Thermal magnetization of the spin-½ Ising antiferromagnet in a tilted field on the NbO net at T = 5

The infinite NbO net has sites A, B and C in each cell (x,y,z). The bonds are A–B, A–B(−1,−1,0), A–C, A–C(−1,0,−1), B–C(0,1,0), B–C(0,0,−1) and their translates, where a bare letter means cell 0. Each site has Pauli matrices X, Y, Z, and H is the sum of ZᵢZⱼ over bonds and −Xᵢ − 2 Zᵢ over sites. Bound ⟨Z₁⟩, where spin 1 is on A, in any equilibrium state at temperature T = 5 that has all of H's symmetries.

Bounds are rounded outwards (lower ones down, upper ones up), unless marked "about". Gaps come from the printed numbers.

In equilibrium no local operator a can lower the free energy, which gives the energy–entropy balance ⟨a†[H,a]⟩/T ≥ ⟨a†a⟩ ln(⟨a†a⟩/⟨aa†⟩). The right side is convex, and so at least its tangent (1 + t)⟨a†a⟩ − c⟨aa†⟩ whenever c ≥ eᵗ.

Number the nearby sites 2 = B, 3 = B(−1,−1,0), 4 = C, 5 = C(−1,0,−1), 6 = A(1,1,0), 7 = C(0,1,0), 8 = C(0,0,−1). Then [H, X₁] = 2iY₁Z₂ + 2iY₁Z₃ + 2iY₁Z₄ + 2iY₁Z₅ − 4iY₁ and [H, Z₁] = 2iY₁, and so on. Symmetry, with complex conjugation, reduces the averages needed below to m₁ = ⟨Z₁⟩, m₂ = ⟨Z₁Z₂⟩, m₃ = ⟨X₁⟩, m₄ = ⟨Z₁Z₂Z₃⟩, m₅ = ⟨Z₁Z₂Z₄⟩, m₆ = ⟨Z₂Z₃⟩, m₇ = ⟨Z₂Z₄⟩ and m₈ = ⟨X₁Z₂⟩. Each inequality is scaled to whole numbers.

For a lower bound:
a = X₂ + iY₂ + Z₁X₂ + iZ₁Y₂ has ⟨a†a⟩ = 4 − 4m₂, ⟨aa†⟩ = 4 + 8m₁ + 4m₂ and ⟨a†[H,a]⟩ = −8 + 24m₁ − 16m₂ + 8m₃ − 8m₄ − 16m₅ + 8m₆ + 16m₇, and with t = 1/4, c = 9/7 gives −51 + 528m₁ + 243m₂ + 56m₃ − 56m₄ − 112m₅ + 56m₆ + 112m₇ ≥ 0.
a = X₂ + iY₂ + Z₂ + iZ₁Y₂ has ⟨a†a⟩ = 4 − 2m₂ + 2m₃ + 2m₈, ⟨aa†⟩ = 4 + 4m₁ + 2m₂ − 2m₃ − 2m₈ and ⟨a†[H,a]⟩ = 18m₁ − 16m₂ + 4m₃ − 4m₄ − 8m₅ + 4m₆ + 8m₇ + 12m₈, and with t = 1/2, c = 5/3 gives 10 + 154m₁ + 47m₂ − 83m₃ − 12m₄ − 24m₅ + 12m₆ + 24m₇ − 59m₈ ≥ 0.
a = X₁X₂ + iX₁Y₂ + iY₁X₂ − Y₁Y₂ has ⟨a†a⟩ = 4 − 8m₁ + 4m₂, ⟨aa†⟩ = 4 + 8m₁ + 4m₂ and ⟨a†[H,a]⟩ = −32 + 112m₁ − 80m₂ + 8m₃ + 16m₄ + 32m₅ − 16m₆ − 32m₇ − 8m₈, and with t = −1, c = 3/8 gives −49 + 254m₁ − 145m₂ + 16m₃ + 32m₄ + 64m₅ − 32m₆ − 64m₇ − 16m₈ ≥ 0.
Stationarity, ⟨[H, Y₂]⟩ = 0, gives m₁ − 2m₃ + 4m₈ = 0.
Added with weights 3, 2, 6, 49, these make −427 + 3465m₁ − 47m₂ − 18m₈ ≥ 0. As no m exceeds 1 in size, m₁ ≥ 362/3465, about 0.104.

For an upper bound:
a = X₂ − iY₂ + Z₁X₂ − iZ₁Y₂ has ⟨a†a⟩ = 4 + 8m₁ + 4m₂, ⟨aa†⟩ = 4 − 4m₂ and ⟨a†[H,a]⟩ = 8 − 8m₁ − 16m₂ + 8m₃ − 8m₄ − 16m₅ − 8m₆ − 16m₇ + 8m₈, and with t = 1/4, c = 9/7 gives 61 − 406m₁ − 467m₂ + 56m₃ − 56m₄ − 112m₅ − 56m₆ − 112m₇ + 56m₈ ≥ 0.
a = X₂ − iY₂ − Z₂ has ⟨a†a⟩ = 3 + 2m₁ + 2m₃, ⟨aa†⟩ = 3 − 2m₁ − 2m₃ and ⟨a†[H,a]⟩ = 12 − 6m₁ − 16m₂ + 8m₃ − 8m₈, and with t = 1/2, c = 5/3 gives 87 − 226m₁ − 96m₂ − 142m₃ − 48m₈ ≥ 0.
a = X₂ − iY₂ − Z₁X₂ + iZ₁Y₂ has ⟨a†a⟩ = 4 − 4m₂, ⟨aa†⟩ = 4 − 8m₁ + 4m₂ and ⟨a†[H,a]⟩ = 24 − 24m₁ − 48m₂ + 8m₃ + 8m₄ + 16m₅ + 8m₆ + 16m₇, and with t = 1, c = 11/4 gives 39 − 134m₁ + 47m₂ + 8m₃ + 8m₄ + 16m₅ + 8m₆ + 16m₇ ≥ 0.
a = X₁X₂ − iX₁Y₂ − iY₁X₂ − Y₁Y₂ has ⟨a†a⟩ = 4 + 8m₁ + 4m₂, ⟨aa†⟩ = 4 − 8m₁ + 4m₂ and ⟨a†[H,a]⟩ = 32 + 16m₁ − 16m₂ + 8m₃ − 16m₄ − 32m₅ − 16m₆ − 32m₇ + 8m₈, and with t = 3/2, c = 9/2 gives 9 − 33m₁ + 3m₂ + m₃ − 2m₄ − 4m₅ − 2m₆ − 4m₇ + m₈ ≥ 0.
Added with weights 1, 1, 11, 16, these make 721 − 2634m₁ + 2m₂ + 18m₃ + 24m₈ ≥ 0. As no m exceeds 1 in size, m₁ ≤ 255/878, about 0.290.

Imposing this for every a on k connected sites, at 12 equally spaced t up to ±1.375, with stationarity and positive density matrices on k + 1 sites, is a semidefinite program. Gaps are relative to the last interval's midpoint, 0.196.
k | shapes of k sites | unknown averages | m₁ ≥ | m₁ ≤ | gap | time
1 | 1 | 6 | −0.095 | 0.350 | 227% | 0.05 s
2 | 1 | 34 | 0.131 | 0.252 | 62% | 0.2 s
3 | 2 | 232 | 0.152 | 0.239 | 44% | 6 s

At k = 3, the range is [−0.987, 0.827] without the balance inequalities, [0.049, 0.365] with only the negative t, [0.131, 0.242] with only the positive t, and [0.151, 0.244] with four t up to ±1.125. Leaving out stationarity gives [0.144, 0.252]. At other temperatures, with the t spaced to suit, it is [0.077, 0.087] at T = 20, [0.122, 0.153] at T = 10, [0.116, 0.322] at T = 5/2 and [0.054, 0.372] at T = 5/4.